Quantum Max Cut on a graph with 12 vertices and 25 edges

On 12 qubits, hᵢⱼ = (1 − SWAPᵢⱼ)/2 projects on a singlet. Bound the top eigenvalue λ of Σ hᵢⱼ over the 25 edges 1–2, 1–5, 1–11, 2–3, 2–10, 3–4, 3–8, 4–5, 4–7, 5–6, 6–7, 6–9, 6–11, 6–12, 7–8, 7–9, 7–12, 8–9, 8–10, 8–12, 9–10, 9–11, 10–11, 10–12, 11–12.

Bounds are rounded outwards (lower ones down, upper ones up). Percentages come from the printed bounds, and the share of λ that the matching achieves is rounded down.

Any state's score bounds λ from below. A maximum cut, {1,3,5,7,9,10,12} | {2,4,6,8,11}, misses 1–5, 6–11, 7–9, 7–12, 9–10, 10–12, and scores 19/2 as a product state. Singlets on the matching 1–11, 2–10, 3–8, 4–5, 6–12, 7–9 leave 1/4 on the other edges, and score 6 + 19/4 = 10.75.

From above, a star of d edges has Σh ≤ (d+1)/2, so the positive parts of 2⟨h⟩ − 1 form a fractional matching. Its dual, yᵢ + yⱼ ≥ 1 with y = 1/2 on every vertex, gives λ ≤ (25 + 6)/2 = 15.5.

Squares of Hermitian operators are nonnegative, and expand by h² = h and {hᵢⱼ, hᵢₖ} = (hᵢⱼ + hᵢₖ − hⱼₖ)/2. Images are under the 20 symmetries generated by (1 4)(2 3)(7 11)(8 10), (9 12) and (1 5 4 3 2)(6 7 8 10 11).
  (2 − (h₁,₂ + h₁,₅ + h₁,₁₁))² = 4 − 2(h₁,₂ + h₁,₅ + h₁,₁₁) − 0.5(h₂,₅ + h₂,₁₁ + h₅,₁₁), weight 20, 5 images
  (3 − (h₆,₉ + h₇,₉ + h₈,₉ + h₉,₁₀ + h₉,₁₁))² = 9 − 3(h₆,₉ + h₇,₉ + h₈,₉ + h₉,₁₀ + h₉,₁₁) − 0.5(h₆,₇ + h₆,₈ + h₆,₁₀ + h₆,₁₁ + h₇,₈ + h₇,₁₀ + h₇,₁₁ + h₈,₁₀ + h₈,₁₁ + h₁₀,₁₁), weight 1, 2 images
  (6 − 2(h₁,₁₁ + h₆,₁₁ + h₁₀,₁₁) − 3(h₉,₁₁ + h₁₁,₁₂))² = 36 − 10(h₁,₁₁ + h₆,₁₁ + h₁₀,₁₁) − 13.5(h₉,₁₁ + h₁₁,₁₂) − 2(h₁,₆ + h₁,₁₀ + h₆,₁₀) − 3(h₁,₉ + h₁,₁₂ + h₆,₉ + h₆,₁₂ + h₉,₁₀ + h₁₀,₁₂) − 4.5h₉,₁₂, weight 4, 5 images
The weighted sum is ≥ 0, with constant 5×20×4 + 2×9 + 5×4×36 = 1138. Dropping non-edges, each coefficient of −h should reach 81:
  1–2, 1–5, 2–3, 3–4, 4–5: 2×20×2 = 80, short by 1 each
  1–11, 2–10, 3–8, 4–7, 5–6: 20×2 + 4×10 = 80, short by 1 each
  6–7, 6–11, 7–8, 8–10, 10–11: 2×0.5 + 2×4×10 = 81
  10 edges like 6–9: 3 + 2×4×3 + 4×13.5 = 81
Since h ≤ 1, λ ≤ (1138 + 10)/81 < 14.1729.

Diagonalization certifies 12.5786 ≤ λ ≤ 12.5787. Measured from the lower end, the stars are 23% off and these squares 13%. At level k of a hierarchy, a semidefinite program finds the best sum of squares of degree-k polynomials in Paulis or swaps:
  Pauli level 1 (10 moments): λ ≤ 17.7523, 41% off
  swap level 1 (138 moments): λ ≤ 13.2215, 5.1% off
  Pauli level 2 (138 moments, 0.2 s): λ ≤ 13.0049, 3.4% off

Uncertified ⟨h⟩ at swap level 1 (in brackets, one of several top eigenstates, symmetrized), for one edge of each symmetry class: 0.60 (0.57) on 1–2, 0.68 (0.64) on 1–11, 0.40 (0.39) on 6–7, 0.48 (0.46) on 6–9. The relaxation puts 17.505 on the 55 pairs within {1…11}, where a total spin ≥ 1/2 allows (11 − 1)(11 + 3)/8 = 17.5. That constraint with its symmetry images gains almost nothing.

Total spin 6 scores 0. For each lower total spin S, the top eigenvalue, and its bound from swap level 1 with ⟨hS²⟩ = S(S+1)⟨h⟩ imposed:
  S = 5, irrep [11,1], dimension 12 − 1 = 11: x/2 ≈ 3.686, where x² − 9x + 12 = 0; bound 3.790
  S = 4, irrep [10,2], dimension 66 − 12 = 54: 6.605; bound 7.045
  S = 3, irrep [9,3], dimension 220 − 66 = 154: 9.133; bound 9.624
  S = 2, irrep [8,4], dimension 495 − 220 = 275: 10.939; bound 11.496
  S = 1, irrep [7,5], dimension 792 − 495 = 297: 12.419; bound 12.711
  S = 0, irrep [6,6], dimension 924 − 792 = 132: 12.579; bound 13.205
Only S = 0 and 1 have bounds reaching λ.

By the printed squares alone, the matching achieves 10.75/14.1729 ≥ 75.8% of λ.